Conserved strings in five Pauli strings on three qubits

Each site has a spin ½ with Pauli matrices X, Y, Z, and a string is a product of these. Find the lowest eigenvalue E₀, and the next, of
  (a) H = Z₃ − X₁Y₂ − Y₁X₃ − Z₂X₃ − Z₂Y₃
  (b) H = −3Z₃ + 2X₁Y₂ + 2Y₁X₃ + 3Z₂X₃ − Z₂Y₃
  (c) H = Z₃ − X₁Y₂ − 2Y₁X₃ + 3Z₂X₃ + Z₂Y₃
  (d) H = −2Z₃ + 2X₁Y₂ − 2Y₁X₃ − Z₂X₃ − 2Z₂Y₃

Lower bounds are rounded down. Percentages come from the rounded numbers as printed.

(a) A sum Σ aP of mutually anticommuting strings squares to Σ a², so it is at least −√(Σ a²). Splitting the terms into such groups,
  −X₁Y₂ − Y₁X₃ ≥ −√(1 + 1) = −√2
  −Z₂X₃ + Z₃ − Z₂Y₃ ≥ −√(1 + 1 + 1) = −√3
and E₀ ≥ −√2 − √3 ≥ −3.1463.

The independent strings q₁ = Y₁Z₂ and q₂ = X₁Y₂Z₃ commute with each other and with every term, so each can be set to ±1. Since X₁Y₂ = q₂·Z₃, Z₂X₃ = q₁·Y₁X₃,
  H = (1 − q₂)Z₃ + (−1 − q₁)Y₁X₃ − Z₂Y₃.
Here Z₃, Y₁X₃ and Z₂Y₃ anticommute. In a sector their sum is traceless, and gives a square root with either sign.

Each row is a sector. Its lowest level is the constant, if any, minus the length of each vector of coefficients.
q₁ q₂ | coefficients of Z₃, Y₁X₃, Z₂Y₃ | lowest level
+ + | (0, −2, −1) | −√5 ≈ −2.236
+ − | (2, −2, −1) | −3
− + | (0, 0, −1) | −1
− − | (2, 0, −1) | −√5 ≈ −2.236

Each choice of the q's and of the roots' signs holds one state. So E₀ = −3, with one state. The next level is −√5, and the gap is 3 − √5 ≈ 0.7639. The first bound was 4.9% too low.

(b) Grouping the terms,
  2X₁Y₂ + 2Y₁X₃ ≥ −√(4 + 4) = −2√2
  3Z₂X₃ − 3Z₃ − Z₂Y₃ ≥ −√(9 + 9 + 1) = −√19
and E₀ ≥ −2√2 − √19 ≥ −7.1874.

As before,
  H = (−3 + 2q₂)Z₃ + (2 + 3q₁)Y₁X₃ − Z₂Y₃.

q₁ q₂ | coefficients of Z₃, Y₁X₃, Z₂Y₃ | lowest level
+ + | (−1, 5, −1) | −3√3 ≈ −5.196
+ − | (−5, 5, −1) | −√51 ≈ −7.141
− + | (−1, −1, −1) | −√3 ≈ −1.732
− − | (−5, −1, −1) | −3√3 ≈ −5.196

Each choice of the q's and of the roots' signs holds one state. So E₀ = −√51 ≈ −7.1414, with one state. The next level is −3√3, and the gap is −3√3 + √51 ≈ 1.9453. The first bound was 0.64% too low.

(c) Grouping the terms,
  −X₁Y₂ − 2Y₁X₃ ≥ −√(1 + 4) = −√5
  3Z₂X₃ + Z₃ + Z₂Y₃ ≥ −√(9 + 1 + 1) = −√11
and E₀ ≥ −√5 − √11 ≥ −5.5527.

As before,
  H = (1 − q₂)Z₃ + (−2 + 3q₁)Y₁X₃ + Z₂Y₃.

q₁ q₂ | coefficients of Z₃, Y₁X₃, Z₂Y₃ | lowest level
+ + | (0, 1, 1) | −√2 ≈ −1.414
+ − | (2, 1, 1) | −√6 ≈ −2.449
− + | (0, −5, 1) | −√26 ≈ −5.099
− − | (2, −5, 1) | −√30 ≈ −5.477

Each choice of the q's and of the roots' signs holds one state. So E₀ = −√30 ≈ −5.4772, with one state. The next level is −√26, and the gap is −√26 + √30 ≈ 0.3782. The first bound was 1.4% too low.

(d) Grouping the terms,
  2X₁Y₂ − 2Y₁X₃ − 2Z₂Y₃ ≥ −√(4 + 4 + 4) = −2√3
  −Z₂X₃ − 2Z₃ ≥ −√(1 + 4) = −√5
and E₀ ≥ −2√3 − √5 ≥ −5.7002.

As before,
  H = (−2 + 2q₂)Z₃ + (−2 − q₁)Y₁X₃ − 2Z₂Y₃.

q₁ q₂ | coefficients of Z₃, Y₁X₃, Z₂Y₃ | lowest level
+ + | (0, −3, −2) | −√13 ≈ −3.606
+ − | (−4, −3, −2) | −√29 ≈ −5.385
− + | (0, −1, −2) | −√5 ≈ −2.236
− − | (−4, −1, −2) | −√21 ≈ −4.583

Each choice of the q's and of the roots' signs holds one state. So E₀ = −√29 ≈ −5.3852, with one state. The next level is −√21, and the gap is −√21 + √29 ≈ 0.8026. The first bound was 5.8% too low.